Completing the square for a sextic single well

(a) A particle on the line has H = −d²/dx² + V with V = x⁶/2 − x⁴/4 − x³/4 (ħ²/2m = 1). E₀ is its lowest energy. Bound E₀ from below by factorizing H, and from above by a trial state.
(b) As in (a), with V = x⁶/2 − x⁴/4 − x³/2.
(c) As in (a), with V = x⁶/2 − x⁴/4 − x³.

Bounds are rounded outwards (lower ones down, upper ones up). Gaps, and the percentages by which bounds miss, come from the rounded numbers as printed.

(a) For real W(x), integrating ‖ψ′ + Wψ‖² by parts gives H = A†A + U, with A = d/dx + W and U = V + W′ − W². As A†A ≥ 0, E₀ ≥ inf U, and a number lies under U if the difference can be written with no negative term.

With W = ax, U = x⁶/2 − x⁴/4 − x³/4 − a²x² + a, and inf U is largest near a = 0.579. For W = 3x/4,
  W′ = 3/4 and W² = 9x²/16
  U = x⁶/2 − x⁴/4 − x³/4 − 9x²/16 + 3/4
  U − 1/8 = x⁶/2 − x⁴/4 − x³/4 − 9x²/16 + 5/8 = (x − 1)²[(x + 1)²(x²/2 + 5/8) + x²/8] + x²/16 ≥ 0
so E₀ ≥ 1/8 = 0.125.

With W = bx³ + ax, U = (1/2 − b²)x⁶ − (2ab + 1/4)x⁴ − x³/4 + (3b − a²)x² + a, and inf U is largest near a = 0.678 and b = 0.390. For W = 5x³/12 + 2x/3,
  W′ = 5x²/4 + 2/3 and W² = 25x⁶/144 + 5x⁴/9 + 4x²/9
  U = 47x⁶/144 − 29x⁴/36 − x³/4 + 29x²/36 + 2/3
  U − 2/3 = 47x⁶/144 − 29x⁴/36 − x³/4 + 29x²/36 = x²(x − 6/5)²[(47/144)(x + 6/5)² + 259/3600] + (1/16)x²(x − 232/375)² + 347x²/281250 ≥ 0
so E₀ ≥ 2/3 > 0.666.

Upper bound. The mean energy of any trial state is at least E₀. Take ψ = φ = e^(−3x²/4), so that ψ′/φ = −3x/2. Averaging over the normalized φ², x is Gaussian with mean 0 and variance 1/3, so ⟨x²⟩ = 1/3, ⟨x³⟩ = 0, ⟨x⁴⟩ = 1/3 and ⟨x⁶⟩ = 5/9. Then
  kinetic = ⟨9x²/4⟩ = 3/4
  potential = ⟨x⁶/2 − x⁴/4 − x³/4⟩ = 5/18 − 1/12 = 7/36
and E₀ ≤ 3/4 + 7/36 = 17/18 < 0.945.

So 0.666 ≤ E₀ ≤ 0.945, a gap of 29% of the zero-point energy (0.959). Numerically (uncertified) E₀ ≈ 0.8601. On the same scale the lower bounds 0.125 and 0.666 miss it by 77% and 20%, and the upper by 8.9%. In the numerical state, and for the last W, ⟨A†A⟩ makes up 11% of E₀ − 2/3 and ⟨U − 2/3⟩ the other 89%.

(b) With W = ax, U = x⁶/2 − x⁴/4 − x³/2 − a²x² + a, and inf U is largest near a = 0.500. For W = x/2,
  W′ = 1/2 and W² = x²/4
  U = x⁶/2 − x⁴/4 − x³/2 − x²/4 + 1/2
  U = (x − 1)²[(1/2)x²(x + 1)² + (1/2)(x + 1)² + x²/4] ≥ 0
so E₀ ≥ 0.

With W = bx³ + ax, U = (1/2 − b²)x⁶ − (2ab + 1/4)x⁴ − x³/2 + (3b − a²)x² + a, and inf U is largest near a = 0.552 and b = 0.405. For W = 2x³/5 + 11x/20,
  W′ = 6x²/5 + 11/20 and W² = 4x⁶/25 + 11x⁴/25 + 121x²/400
  U = 17x⁶/50 − 69x⁴/100 − x³/2 + 359x²/400 + 11/20
  U − 11/20 = 17x⁶/50 − 69x⁴/100 − x³/2 + 359x²/400 = (17/50)x²(x² − 4/3)² + (13/60)x²(x − 15/13)² + 43x²/9360 ≥ 0
so E₀ ≥ 11/20 = 0.55.

With W = kx³ + bx + a, U = (1/2 − k²)x⁶ − (2bk + 1/4)x⁴ − (2ak + 1/2)x³ + (3k − b²)x² − 2abx + b − a², and inf U is largest near a = −0.213, b = 0.760 and k = 0.379. For W = 2x³/5 + 3x/4 − 9/40,
  W′ = 6x²/5 + 3/4 and W² = 4x⁶/25 + 3x⁴/5 − 9x³/50 + 9x²/16 − 27x/80 + 81/1600
  U = 17x⁶/50 − 17x⁴/20 − 8x³/25 + 51x²/80 + 27x/80 + 1119/1600
  U − 16/25 = (x + 1/4)²[(x − 5/4)²[(17/50)(x + 1)² + 1529/43600] + (81/10900)(x − 199/72)²] + (1/512)(x + 139/50)² + 2627/640000 ≥ 0
so E₀ ≥ 16/25 = 0.64.

Upper bound. Take ψ = φ = e^(−3x²/4), so that ψ′/φ = −3x/2. Averaging over the normalized φ², x is Gaussian with mean 0 and variance 1/3, so ⟨x²⟩ = 1/3, ⟨x³⟩ = 0, ⟨x⁴⟩ = 1/3 and ⟨x⁶⟩ = 5/9. Then
  kinetic = ⟨9x²/4⟩ = 3/4
  potential = ⟨x⁶/2 − x⁴/4 − x³/2⟩ = 5/18 − 1/12 = 7/36
and E₀ ≤ 3/4 + 7/36 = 17/18 < 0.95.

So 0.64 ≤ E₀ ≤ 0.95, a gap of 28% of the zero-point energy (1.09). Numerically (uncertified) E₀ ≈ 0.829. On the same scale the lower bounds 0.00, 0.55 and 0.64 miss it by 76%, 26% and 17%, and the upper by 11%. In the numerical state, and for the last W, ⟨A†A⟩ makes up 4% of E₀ − 16/25 and ⟨U − 16/25⟩ the other 96%.

(c) With W = ax³, U = (1/2 − a²)x⁶ − x⁴/4 − x³ + 3ax², and inf U is largest near a = 0.277. For W = x³/2,
  W′ = 3x²/2 and W² = x⁶/4
  U = x⁶/4 − x⁴/4 − x³ + 3x²/2
  U = x²(x − 1)²[(1/4)(x + 1)² + 1/8] + (1/8)x²(x − 3)² ≥ 0
so E₀ ≥ 0.

With W = bx³ + ax, U = (1/2 − b²)x⁶ − (2ab + 1/4)x⁴ − x³ + (3b − a²)x² + a, and inf U is largest near a = 0.261 and b = 0.460. For W = x³/2 + x/4,
  W′ = 3x²/2 + 1/4 and W² = x⁶/4 + x⁴/4 + x²/16
  U = x⁶/4 − x⁴/2 − x³ + 23x²/16 + 1/4
  U − 1/4 = x⁶/4 − x⁴/2 − x³ + 23x²/16 = (1/4)x²(x² − 7/4)² + (3/8)x²(x − 4/3)² + x²/192 ≥ 0
so E₀ ≥ 1/4 = 0.25.

Upper bound. Take ψ = φ = e^(−3(x − 1/3)²/4), so that ψ′/φ = 1/2 − 3x/2. Averaging over the normalized φ², x is Gaussian with mean 1/3 and variance 1/3, so ⟨x⟩ = 1/3, ⟨x²⟩ = 4/9, ⟨x³⟩ = 10/27, ⟨x⁴⟩ = 46/81 and ⟨x⁶⟩ = 856/729. Then
  kinetic = ⟨9x²/4 − 3x/2 + 1/4⟩ = 1 − 1/2 + 1/4 = 3/4
  potential = ⟨x⁶/2 − x⁴/4 − x³⟩ = 428/729 − 23/162 − 10/27 = 109/1458
and E₀ ≤ 3/4 + 109/1458 = 2405/2916 < 0.83.

So 0.25 ≤ E₀ ≤ 0.83, a gap of 39% of the zero-point energy (1.50). Numerically (uncertified) E₀ ≈ 0.693. On the same scale the lower bounds 0.00 and 0.25 miss it by 46% and 30%, and the upper by 9.1%. In the numerical state, and for the last W, ⟨A†A⟩ makes up 32% of E₀ − 1/4 and ⟨U − 1/4⟩ the other 68%.